Closed-form bounds for a C₂₃H₁₅ radical with five hexagons in the Hubbard model

The molecule is C₂₃H₁₅, with the SMILES [CH2]c1cccc(-c2cc3ccc4cccc5ccc(c2)c3c45)c1. Its 23 carbons, numbered in that order, have one π orbital each, and the 27 bonds are 1–2–…–20, 21–22, 2–23, 6–23, 7–20, 9–21, 12–22, 16–22 and 19–21. The Hamiltonian is H = −t Σ hᵢⱼ + U Σ nᵢ↑nᵢ↓, where hᵢⱼ = Σσ (c†ᵢσ cⱼσ + h.c.) hops along a bond. Here t = 1 and U = 1, so energies are in units of t.

We bracket E₀, the lowest energy of this finite lattice model with 23 π electrons, from the bond graph and its spectrum. Working figures are rounded, while bounds come from interval arithmetic.

Bounds are rounded outwards (lower ones down, upper ones up), and working figures to the nearest. Gaps and percentages come from the printed bounds.

The graph is bipartite, with the 12 atoms 1, 3, 5, 7, 9, 11, 13, 15, 17, 19, 22 and 23 on one sublattice and 11 on the other, so by Lieb's theorem the ground state has spin 1/2. Its adjacency matrix A has one zero eigenvalue, and the others are ±x, where y = x² solves y¹¹ − 27y¹⁰ + 311y⁹ − … − 252 = 0. So x = 2.5525, 2.2552, 1.9725, 1.8019, 1.5582, 1.2470, 1.2070, 1.0664, 1, 0.6970 and 0.4450. Dropping the repulsion gives E₀ ≥ −2Σx ≥ −31.606.

At half filling the repulsion equals 0.5Σ(nᵢ − 1)². Give each atom all of its repulsion and half of each hop. Its d neighbours act as one orbital with hopping √d/2, so that star's lowest energy is 0.25 − √(0.0625 + d). With one of degree 1, 13 of degree 2 and nine of degree 3, E₀ ≥ −0.7808 − 13×1.1862 − 9×1.5000 = −29.7014.

Langer and Mattis's bound splits H − 5.75 by spin, into two copies of Tσ + 0.25Σsᵢ(nᵢσ − ½), where Tσ is one spin's hopping and sᵢ = 2nᵢ,−σ − 1 = ±1 is conserved. With s the diagonal matrix of those signs, each is at least −½tr√(A² + 0.0625 − 0.25(As + sA)). Changing sign on one sublattice reverses only the last term, so by concavity it can be dropped:
E₀ ≥ 5.75 − tr√(A² + 0.0625) ≈ 5.75 − 2(2.5647 + 2.2690 + 1.9883 + 1.8192 + 1.5781 + 1.2718 + 1.2326 + 1.0953 + 1.0308 + 0.7405 + 0.5104) − 0.25 = −26.7014, and the certified bound is E₀ ≥ −26.702.

For upper bounds, let the two spins fill the negative levels of −A with opposite staggered potentials ±Δ. At Δ = 0.05, with ω = √(x² + Δ²), each eigenvalue ±x contributes −x²/ω to the hopping energy and Δ/ω to the total staggered moment.

x | eigenvalues | ω | x²/ω | Δ/ω
2.5525 | 2 | 2.5530 | 2.5520 | 0.0196
2.2552 | 2 | 2.2558 | 2.2546 | 0.0222
1.9725 | 2 | 1.9731 | 1.9719 | 0.0253
1.8019 | 2 | 1.8026 | 1.8012 | 0.0277
1.5582 | 2 | 1.5590 | 1.5574 | 0.0321
1.2470 | 2 | 1.2480 | 1.2460 | 0.0401
1.2070 | 2 | 1.2080 | 1.2060 | 0.0414
1.0664 | 2 | 1.0676 | 1.0652 | 0.0468
1.0000 | 2 | 1.0012 | 0.9988 | 0.0499
0.6970 | 2 | 0.6988 | 0.6952 | 0.0716
0.4450 | 2 | 0.4478 | 0.4422 | 0.1117
0.0000 | 1 | 0.0500 | 0.0000 | 1.0000

The hopping energy is −31.5810, and the moment per atom is m = 0.08595. Each atom's double occupancy is (1 − mᵢ²)/4, and uneven moments only lower the total, so this spin-density wave's repulsion is at most 5.75(1 − m²) ≈ 5.7075, and E₀ ≤ −25.873. A self-consistent unrestricted determinant reaches −25.970, with |n↑ − n↓| = 0.68 (1), 0.17 (23), 0.16 (3), 0.15 (5), 0.06 (2), 0.04 (4, 6), 0.01 (8, 20), 0.005 (7), 0.003 (21), 0.001 (9, 10, 18, 19), 0.0009 (11, 17), 0.0008 (12, 13, 15, 16), 0.0007 (14) and 0.0004 (22) on the atoms in brackets.

A product of singlets puts the six-electron ground state on the hexagons {2, 3, 4, 5, 6, 23}, {7, 8, 9, 19, 20, 21} and {12, 13, 14, 15, 16, 22} (at most −6.6011 each) and the two-electron one on 10–11 and 17–18 (0.5 − √4.25 = −1.5616 each), and leaves one electron on atom 1. The other seven bonds average to zero, so E₀ ≤ −22.926.

With the unrestricted determinant, −26.702 ≤ E₀ ≤ −25.970, a gap of 2.8% of that state's binding energy from separate atoms. The ground state is also a trial state at any other U′, with energy E₀ + (U′ − 1)D, where D = Σ⟨nᵢ↑nᵢ↓⟩. Langer and Mattis's bound is −31.606 at U′ = 0 and −21.243 at U′ = 2.5, so (−21.243 + 25.970)/1.5 ≤ D ≤ (−25.970 + 31.606)/1. The mean double occupancy D/23 therefore lies between 0.137 and 0.246.